Bazley's bounds for a two-electron quantum dot

Two electrons in ℝ² have H = ½(p₁² + p₂² + r₁² + r₂²) + V in oscillator units, with V = 10/r at distance r. In effective atomic units that is ω = 1/100. E is the second level with relative angular momentum 4 (a singlet) and an unexcited centre of mass.

Bounds are rounded outwards (lower ones down, upper ones up). Gaps and other percentages come from the printed numbers.

Write the state as f(r) times the free r⁴ exp(−r²/4). On f, H = 6 + K + V, and means ⟨…⟩ have the weight r⁹ exp(−r²/2). Here Krᵏ = k rᵏ − k(k + 8) rᵏ⁻², so Kr² = −20 + 2r² and Kr⁴ = −48r² + 4r⁴. ⟨Krᵏ⟩ = 0 and ⟨r⟩ = μ = (315/128)√(π/2) ≈ 3.084328 give ⟨r⁻¹⟩ = (1/9)μ, ⟨r²⟩ = 10, ⟨r³⟩ = 11μ, ⟨r⁴⟩ = 120, ⟨r⁵⟩ = 143μ, ⟨r⁶⟩ = 1680, ⟨r⁷⟩ = 2145μ, ⟨r⁸⟩ = 26880 and ⟨r⁹⟩ = 36465μ.

K has eigenfunctions f₀ = 1, f₁ = 1 − (1/10)r² and f₂ = 1 − (1/5)r² + (1/120)r⁴, at 0, 2 and 4, and ⟨f₁²⟩ = ⟨1 − (1/5)r² + (1/100)r⁴⟩ = 1 − 2 + 6/5 = 1/5 and ⟨f₂²⟩ = ⟨1 − (2/5)r² + (17/300)r⁴ − (1/300)r⁶ + (1/14400)r⁸⟩ = 1 − 4 + 34/5 − 28/5 + 28/15 = 1/15. If P projects on the first n, Schwarz's inequality gives Bazley's V ≥ P(PV⁻¹P)⁻¹P. K plus this smaller operator is an n × n matrix with all other levels untouched, so its levels are lower bounds. V⁻¹ = r/10 needs
⟨f₀|r|f₀⟩ = ⟨r⟩ = μ
⟨f₀|r|f₁⟩ = ⟨r − (1/10)r³⟩ = μ − (11/10)μ = −(1/10)μ
⟨f₁|r|f₁⟩ = ⟨r − (1/5)r³ + (1/100)r⁵⟩ = μ − (11/5)μ + (143/100)μ = (23/100)μ
⟨f₀|r|f₂⟩ = ⟨r − (1/5)r³ + (1/120)r⁵⟩ = μ − (11/5)μ + (143/120)μ = −(1/120)μ
⟨f₁|r|f₂⟩ = ⟨r − (3/10)r³ + (17/600)r⁵ − (1/1200)r⁷⟩ = μ − (33/10)μ + (2431/600)μ − (143/80)μ = −(43/1200)μ
⟨f₂|r|f₂⟩ = ⟨r − (2/5)r³ + (17/300)r⁵ − (1/300)r⁷ + (1/14400)r⁹⟩ = μ − (22/5)μ + (2431/300)μ − (143/20)μ + (2431/960)μ = (137/1600)μ.
Normalized, V⁻¹ ≈ [[0.3084, −0.06897, −0.009955], [−0.06897, 0.3547, −0.09571], [−0.009955, −0.09571, 0.3961]], which is inverted before rounding.
For n = 2, inverting and adding K gives [[3.3896, 0.6591], [0.6591, 4.9475]], with second eigenvalue 4.16855 + √(0.77895² + 0.6591²) ≈ 5.189. Merging all its eigenvalues, 3.148 and 5.189, with the untouched 4, 6, … leaves E − 6 ≥ 4.000.
For n = 3, inverting and adding K gives [[3.4151, 0.7351, 0.2634], [0.7351, 5.1742, 0.7854], [0.2634, 0.7854, 6.7207]], with second eigenvalue 5.034 < 6, so E − 6 ≥ 5.034.

From above, ⟨1/r − (1/10)r⟩ = (1/9)μ − (1/10)μ = (1/90)μ and ⟨1/r − (1/5)r + (1/100)r³⟩ = (1/9)μ − (1/5)μ + (11/100)μ = (19/900)μ give the Ritz matrix [[3.427, 0.766], [0.766, 5.256]], with second eigenvalue 4.3415 + √(0.9145² + 0.766²) ≈ 5.534. Here are the bounds on E − 6, with gaps relative to V's shift of this level, about 3.03.
n | lower | upper | gap
2 | 4.000 | 5.535 | 51%
3 | 5.03429 | 5.03472 | 0.014%
4 | 5.03434 | 5.03468 | 0.011%
8 | 5.034474 | 5.034512 | 0.0013%
16 | 5.0344984 | 5.0345008 | 7.9×10⁻⁵%
32 | 5.03450023 | 5.03450036 | 4.3×10⁻⁶%
The last step divides the gap by (7.9×10⁻⁵)/(4.3×10⁻⁶) ≈ 18 ≈ 2^4.2, and 84% of the rest is the lower bound's, measured from the middle of the final enclosure. Even functions miss the cusp f′(0)/f(0) = 10/9. Inner projections and Rayleigh–Ritz on 6 powers of r, odd ones included (20 ms), give 5.03450033948 ≤ E − 6 ≤ 5.03450033965. Altogether 11.03450033948 ≤ E ≤ 11.03450033965.